Low levels of a Coulomb-plus-logarithmic potential for bottom–charm mesons, bounded by tangent power laws

In the continuum in three dimensions, H = −0.4∇² + V(r), in GeV and GeV⁻¹, for a reduced mass of 1.25, with V(r) = −0.3/r + 0.6 ln r. A level (n,ℓ) has n radial nodes and angular momentum ℓ. Bound (0,0), (0,1), (1,0), (0,2), (1,1), (0,3), (2,0), (1,2) and (1,3), with errors relative to each level's kinetic energy.

Bounds are rounded outwards (lower ones down, upper ones up). Errors and gaps come from the printed numbers.

Here V′ = 0.3/r² + 0.6/r is positive, and V″ = −0.6(1 + r)/r³. If V is a convex function of h(r), each tangent c + a h lies below V and bounds every level from below, by min–max. Concavity gives upper bounds. Any contact radius t is valid. The tables round the best t, and give the tangent's a and c, the level in the potential a h, and the bound that results. Errors are measured from the middle of the node count's intervals, in the last table.

For h = −1/r, rV″ + 2V′ = 0.6/r is positive, so V is convex in h. Then a = 0.3 + 0.6t and c = 0.6(1 + ln(t)). The Coulomb levels give E ≥ c − 0.625a²/N², with N = n + ℓ + 1. This is best where t³V′ = 0.3t + 0.6t² equals 0.8N².
level | N | t | a | c | level of a h | lower | error
(0,0) | 1 | 0.93 | 0.8580 | 0.5565 | −0.4601 | 0.096 | 27%
(0,1) | 2 | 2.1 | 1.560 | 1.0452 | −0.3803 | 0.664 | 17%
(1,0) | 2 | 2.1 | 1.560 | 1.0452 | −0.3803 | 0.664 | 50%
(0,2) | 3 | 3.2 | 2.220 | 1.2979 | −0.3423 | 0.955 | 12%
(1,1) | 3 | 3.2 | 2.220 | 1.2979 | −0.3423 | 0.955 | 36%
(0,3) | 4 | 4.4 | 2.940 | 1.4890 | −0.3376 | 1.151 | 9.4%
(2,0) | 3 | 3.2 | 2.220 | 1.2979 | −0.3423 | 0.955 | 59%
(1,2) | 4 | 4.4 | 2.940 | 1.4890 | −0.3376 | 1.151 | 28%
(1,3) | 5 | 5.5 | 3.600 | 1.6228 | −0.3240 | 1.298 | 23%

For h = r², rV″ − V′ = −0.9/r² − 1.2/r is negative, so V is concave in h. Then a = 0.15(1 + 2t)/t³ and c = 0.15(−3/t − 2 + 4 ln(t)). The oscillator gives E ≤ c + M√(0.4a), with M = 4n + 2ℓ + 3. This is best where t³V′ = 0.3t + 0.6t² equals 0.2M².
level | M | t | a | c | level of a h | upper | error
(0,0) | 3 | 1.5 | 0.1778 | −0.3567 | 0.8000 | 0.444 | 49%
(0,1) | 5 | 2.6 | 0.05291 | 0.1002 | 0.7274 | 0.828 | 27%
(1,0) | 7 | 3.8 | 0.02351 | 0.3826 | 0.6788 | 1.062 | 57%
(0,2) | 7 | 3.8 | 0.02351 | 0.3826 | 0.6788 | 1.062 | 19%
(1,1) | 9 | 5 | 0.01320 | 0.5757 | 0.6540 | 1.230 | 43%
(0,3) | 9 | 5 | 0.01320 | 0.5757 | 0.6540 | 1.230 | 14%
(2,0) | 11 | 6.1 | 0.008723 | 0.7112 | 0.6498 | 1.361 | 58%
(1,2) | 11 | 6.1 | 0.008723 | 0.7112 | 0.6498 | 1.361 | 35%
(1,3) | 13 | 7.3 | 0.006015 | 0.8311 | 0.6377 | 1.469 | 29%

For h = ln r, rV″ + V′ = −0.3/r² is negative, so V is concave in h. Then a = 0.3/t + 0.6 and c = −0.3(1 + ln(t))/t. By scaling, E ≤ c + a[ε − ½ ln(2.5a)], where ε is a node-count bound for −∇² + ln r.
level | ε | t | a | c | level of a h | upper | error
(0,0) | 1.0444 | 1.18 | 0.8542 | −0.2963 | 0.5681 | 0.272 | 11%
(0,1) | 1.6412 | 2.3 | 0.73043 | −0.2391 | 0.9789 | 0.740 | 3.3%
(1,0) | 1.8475 | 2.9 | 0.70345 | −0.2136 | 1.1011 | 0.888 | 10%
(0,2) | 2.0134 | 3.5 | 0.685714 | −0.19309 | 1.19582 | 1.0028 | 1.6%
(1,1) | 2.151 | 4 | 0.67500 | −0.1790 | 1.2753 | 1.097 | 4.8%
(0,3) | 2.2842 | 4.6 | 0.665217 | −0.16474 | 1.35031 | 1.1856 | 0.91%
(2,0) | 2.2897 | 4.6 | 0.66522 | −0.1647 | 1.3540 | 1.190 | 8.5%
(1,2) | 2.3875 | 5.1 | 0.658824 | −0.15466 | 1.40857 | 1.2540 | 2.7%
(1,3) | 2.5798 | 6.3 | 0.647619 | −0.13526 | 1.51470 | 1.3795 | 1.7%

A validated node count gives the true levels. They are shown with the gap between the best bounds above, the uncertified kinetic energy and mean radius, and the local power 1 + rV″/V′ there:
level | E between | envelope gap | ⟨T⟩ | ⟨r⟩ | power
(0,0) | 0.2204 and 0.2205 | 38% | 0.459 | 1.32 | −0.27
(0,1) | 0.7275 and 0.7276 | 20% | 0.372 | 2.49 | −0.17
(1,0) | 0.8495 and 0.8496 | 60% | 0.373 | 3.26 | −0.13
(0,2) | 0.99732 and 0.99733 | 14% | 0.346 | 3.65 | −0.12
(1,1) | 1.0804 and 1.0805 | 41% | 0.346 | 4.47 | −0.10
(0,3) | 1.18255 and 1.18256 | 10% | 0.334 | 4.80 | −0.09
(2,0) | 1.1603 and 1.1604 | 68% | 0.348 | 5.25 | −0.09
(1,2) | 1.24507 and 1.24508 | 31% | 0.334 | 5.65 | −0.08
(1,3) | 1.37384 and 1.37385 | 25% | 0.327 | 6.81 | −0.07

Of the eight steps between these levels in order of energy, the envelopes prove (0,0) < (0,1), (1,0) < (0,2) and (1,2) < (1,3). Convexity in −1/r itself (Baumgartner–Grosse–Martin) puts (1,0) above (0,1), (1,1) above (0,2), (2,0) above (1,1) and (1,2) above (0,3), in fact by 0.12, 0.083, 0.080 and 0.063. Concavity in r² puts (1,0) below (0,2), (1,1) below (0,3) and (2,0) below (1,2), in fact by 0.15, 0.10 and 0.085.